A moment hierarchy for spins 1/2 on a trivalent cage of 6 quadrilaterals and 9 hexagons

All 26 sites have spin s = 1/2. H = Σ J Sᵢ·Sⱼ over 39 bonds:
J = 1 on the path 1–2–…–26, 1–4, 1–6, 2–7, 3–12, 5–10, 8–13, 9–16, 11–18, 14–19, 15–26, 17–22, 20–25, 21–24, 23–26
It has 6.7×10⁷ states and 12 site symmetries. Enclose its ground-state energy E₀.

Bounds are rounded outwards (lower ones down, upper ones up). Gaps and percentages come from the printed bounds.

Luttinger–Tisza. The matrix J has det(x − J) = (x + 3)(x + 1)²(x − 1)²(x − 3)(x³ − 3x + 1)²(x³ − 3x − 1)²(x⁴ − 2x³ − 6x² + 10x + 1)(x⁴ + 2x³ − 6x² − 10x + 1). Its lowest eigenvalue is −3, so J + μ ⪰ 0 for μ = 3. Then H + ½Σ μSᵢ² is a sum of squares, and E₀ ≥ −½Σ μ s(s+1) = −½(26×3×0.75) ≥ −29.250. With s² instead, unentangled states have ⟨H⟩ ≥ −9.750.

Or split H into solvable pieces and their symmetry images, and add up the minima. S(A) sums the spins on the sites A:
  0.5 S₁·S(2,4,6) ≥ −0.5×(1/2)×(3/2 + 1) = −0.625; likewise S₂₄·S(21,23,25)
  0.5 S₂·S(1,3,7) ≥ −0.5×(1/2)×(3/2 + 1) = −0.625 [6 images]
  0.5 S₃·S(2,4,12) ≥ −0.5×(1/2)×(3/2 + 1) = −0.625 [6 images]
  0.5 S₈·S(7,9,13) ≥ −0.5×(1/2)×(3/2 + 1) = −0.625 [6 images]
  0.5 S₉·S(8,10,16) ≥ −0.5×(1/2)×(3/2 + 1) = −0.625 [6 images]
Pairs in several pieces get their full J: 2×0.5 = 1 on 1–2, 2–3, 3–12, 8–9, 9–16 (and pairs equivalent by symmetry). So E₀ ≥ −2×0.625 − 6×0.625 − 6×0.625 − 6×0.625 − 6×0.625 = −16.25. Luttinger–Tisza's optimum would make 0.5 S₁·S(2,4,6) ≈ −1.12, below its minimum.

Singlets on 1–6, 2–7, 3–12, 4–5, 8–13, 9–10, 11–18, 14–19, 15–26, 16–17, 20–25, 21–24, 22–23 give E₀ ≤ −13×0.75 = −9.75.

Matrix-product states of spin 0 keeping 10, 30 and 100 multiplets (2 s) certify E₀ ≤ −14.671, −14.682 and −14.682. From below, minimize ⟨H⟩ over moments that obey ⟨O†O⟩ ≥ 0 for O in a growing span of operators, and two commutator conditions that any ground state meets. Quadratics are Sᵢ·Sⱼ, Sᵢ×Sⱼ and the symmetric traceless tensors SᵢᵃSⱼᵇ. Gaps are relative to the best trial energy, −14.682:
  the identity and the 26 spins, which is Luttinger–Tisza with the best μ (45 moments, <0.1 s): E₀ ≥ −29.250, gap 99.2%
  + quadratics on the 39 bonds (242 moments, 0.2 s): E₀ ≥ −15.448, gap 5.2%
  + quadratics on 105 pairs within distance 2 (1213 moments, 3 s): E₀ ≥ −15.281, gap 4.1%
  + ⟨[H, Sᵢ·Sⱼ×Sₖ]⟩ = 0 on connected sites (1213 moments, 3 s): E₀ ≥ −15.275, gap 4.0%
  + ⟨[O†, [H, O]]⟩ ≥ 0 on bonds (1213 moments, 3 s): E₀ ≥ −15.133, gap 3.1%
  + Sᵢ(Sⱼ·Sₖ) and Sᵢ·Sⱼ×Sₖ on connected sites (4419 moments, 37 s): E₀ ≥ −14.809, gap 0.87%
So −0.5696 ≤ E₀/26 ≤ −0.5646. Entanglement gains at least −9.75 + 14.682 = 4.932, and the enclosure's width, 0.127, is 2.6% of that.

The quadratics gain 13.969 in reaching −15.281. That bound falls to −15.292 (under 1% of the gain lost) without Sᵢ·Sⱼ, falls to −15.688 (3% of the gain lost) without Sᵢ×Sⱼ and falls to −15.290 (under 1% of the gain lost) without the tensors.

Uncertified mean ⟨Sᵢ·Sⱼ⟩ in the last relaxation (trial state in brackets), for 69 of the 325 pairs:
  distance 1: −0.396 (−0.396) on 6 pairs like 1–2, −0.390 (−0.386) on 12 pairs like 2–3, −0.352 (−0.353) on 6 pairs like 3–12, −0.383 (−0.375) on 12 pairs like 8–9, −0.351 (−0.354) on 3 pairs like 9–16
  distance 2: 0.219 (0.217) on 6 pairs like 1–3, 0.221 (0.219) on 6 pairs like 2–4
  distance 3: −0.160 (−0.156) on 6 pairs like 1–8
  distance 4: 0.134 (0.126) on 6 pairs like 1–9
  distance 5: −0.115 (−0.099) on 6 pairs like 1–14
The pieces' gap of 11% arises as the trial state's unrounded correlations give 0.5 S₁·S(2,4,6) ≈ −0.59 against −0.625, 0.5 S₂·S(1,3,7) ≈ −0.58 against −0.625, 0.5 S₃·S(2,4,12) ≈ −0.56 against −0.625, 0.5 S₈·S(7,9,13) ≈ −0.55 against −0.625 and 0.5 S₉·S(8,10,16) ≈ −0.55 against −0.625.

With ⟨H⟩ at most the trial energy, quadratics and commutators certify that in any ground state ⟨Sᵢ·Sⱼ⟩, averaged over the 6 pairs like 3–12, is in [−0.448, −0.229], out of [−0.75, 0.25]. Likewise S(S+1) ≤ 6.2, so the total spin is at most 2. As no loop is frustrated, Lieb–Mattis does better, and gives exactly 0.